Random isotopes in a harmonic three-dimensional Lieb lattice: the zero-point energy

Atoms of mass 1 on the infinite three-dimensional Lieb lattice (A sites at the corners of cubes and B sites on their edges) have one displacement x each. An A site (1/4 of all) has 6 neighbours, and a B site has 2 neighbours. A bond costs ½K(x_i − x_j)², with K = 1. Independently, with probability 3/4, each B atom has its mass multiplied by 1/9.
Bound the quantum ground-state energy per atom, e, with ħ = 1.

Bounds and ranges, including those in percent, are rounded outwards (lower ends down, upper ends up). Gaps and other percentages come from the printed bounds.

Let ξ = 1 or 9 be the factor on a B atom's inverse mass, so that ξ_k = ⟨ξᵏ⟩ = 7, 61, 547, 4921. With D the force-constant matrix in mass-weighted coordinates, e = ½ tr √D per atom. This is 0.799862 to 0.799918 if every ξ = 1, and 1.833685 to 1.833785 if every ξ = 9. It is jointly concave in the ξ's and, as a trace norm, jointly convex in their square roots. By Jensen's inequality, the uniform crystal with ξ = 7 gives e ≤ 1.6488, and that with ξ = 25/4 = ⟨√ξ⟩² gives e ≥ 1.5727. With Φ the force constants, D has the spectrum of D′ = √Φ M⁻¹ √Φ, which is linear in the ξ's. Raising one ξ lowers D′^(−1/2), and with it the slope of e in any other, so e is also concave in the probability. Two pure domains thus give e ≥ 1/4 × 0.799862 + 3/4 × 1.833685 ≥ 1.5752.

At most μ₀ = 1 mode per atom can have ω > 0. The moments μ_k = tr Dᵏ per atom are sums over closed walks on the atoms. Staying has the weight 6/m on A and 2/m on B, and stepping along a bond −K/m. Using one B atom j times brings a factor ξ_j:
μ₁ = 3/2 + (3/2)ξ₁ = 12
μ₂ = 9 + 3ξ₁ + 3ξ₂ = 213
μ₃ = 54 + 27ξ₁ + 9ξ₂ + 6ξ₃ = 4074
μ₄ = 324 + 216ξ₁ + 78ξ₂ + 15ξ₁² + 24ξ₃ + 12ξ₄ = 79509

Now 2e sums ω over the modes, and μ_k sums ω²ᵏ. By Hölder's inequality, e ≤ ½√(μ₀μ₁) ≤ 1.7321 and e ≥ ½√(μ₁³/μ₂) ≥ 1.4241. Polynomials that are nonnegative for ω ≥ 0 and have no odd power beyond ω, summed over the modes, do better:
(ω − 1.5)²(ω − 4.5)²(ω² + 12ω + 42.75) = ω⁶ − 51.75ω⁴ + 1189.6875ω² − 2916ω + 1947.796875 ≥ 0, so 5832e ≤ 1947.796875μ₀ + 1189.6875μ₁ − 51.75μ₂ + μ₃, or e ≤ 1.5905.
ω(ω − 3)²(ω − 4)²(61ω³ + 854ω² + 4309ω + 8232) = 61ω⁸ − 3194ω⁶ + 64621ω⁴ − 762480ω² + 1185408ω ≥ 0, so 2370816e ≥ 762480μ₁ − 64621μ₂ + 3194μ₃ − 61μ₄, or e ≥ 1.4964.

Such polynomials with n double roots need the moments up to μ_2n, and the best roots are Gauss nodes. The moments are exact, from an expansion in the fluctuations of ξ with the listed number of terms.
n | μ_2n/μ_(2n−1) | terms | e ≥ | e ≤ | gap/upper bound | seconds from n − 1 to n
2 | 19.5 | 39 | 1.528 | 1.589 | 3.8% | 0.002
3 | 19.9 | 159 | 1.5567 | 1.5817 | 1.6% | 0.003
4 | 20.2 | 600 | 1.5683 | 1.5771 | 0.56% | 0.004
5 | 20.5 | 2184 | 1.5717 | 1.5766 | 0.31% | 0.005
6 | 20.8 | 7630 | 1.57385 | 1.57604 | 0.14% | 0.01
8 | 21.3 | 93952 | 1.57501 | 1.57581 | 0.051% | 0.2
10 | 21.6 | 1130565 | 1.57537 | 1.57574 | 0.023% | 4
11 | 21.8 | 3956861 | 1.575420 | 1.575717 | 0.019% | 20
In all, 1.575420 ≤ e ≤ 1.575717.

The random mixture lies 0.006% to 0.031% above two pure domains, so zero-point motion strictly favours demixing. At other probabilities, with n = 10 or the domains for the lower bound:
probability | μ₁ | μ₂ | e ≥ | e ≤ | excess over domains
0.1 | 4.2 | 41.4 | 0.903244 (domains) | 0.903544 | at most 0.034%
0.25 | 6 | 81 | 1.05831 (domains) | 1.05883 | at most 0.049%
0.5 | 9 | 147 | 1.31682 | 1.31742 | at most 0.050%
0.9 | 13.8 | 252.6 | 1.730345 | 1.730604 | at most 0.018%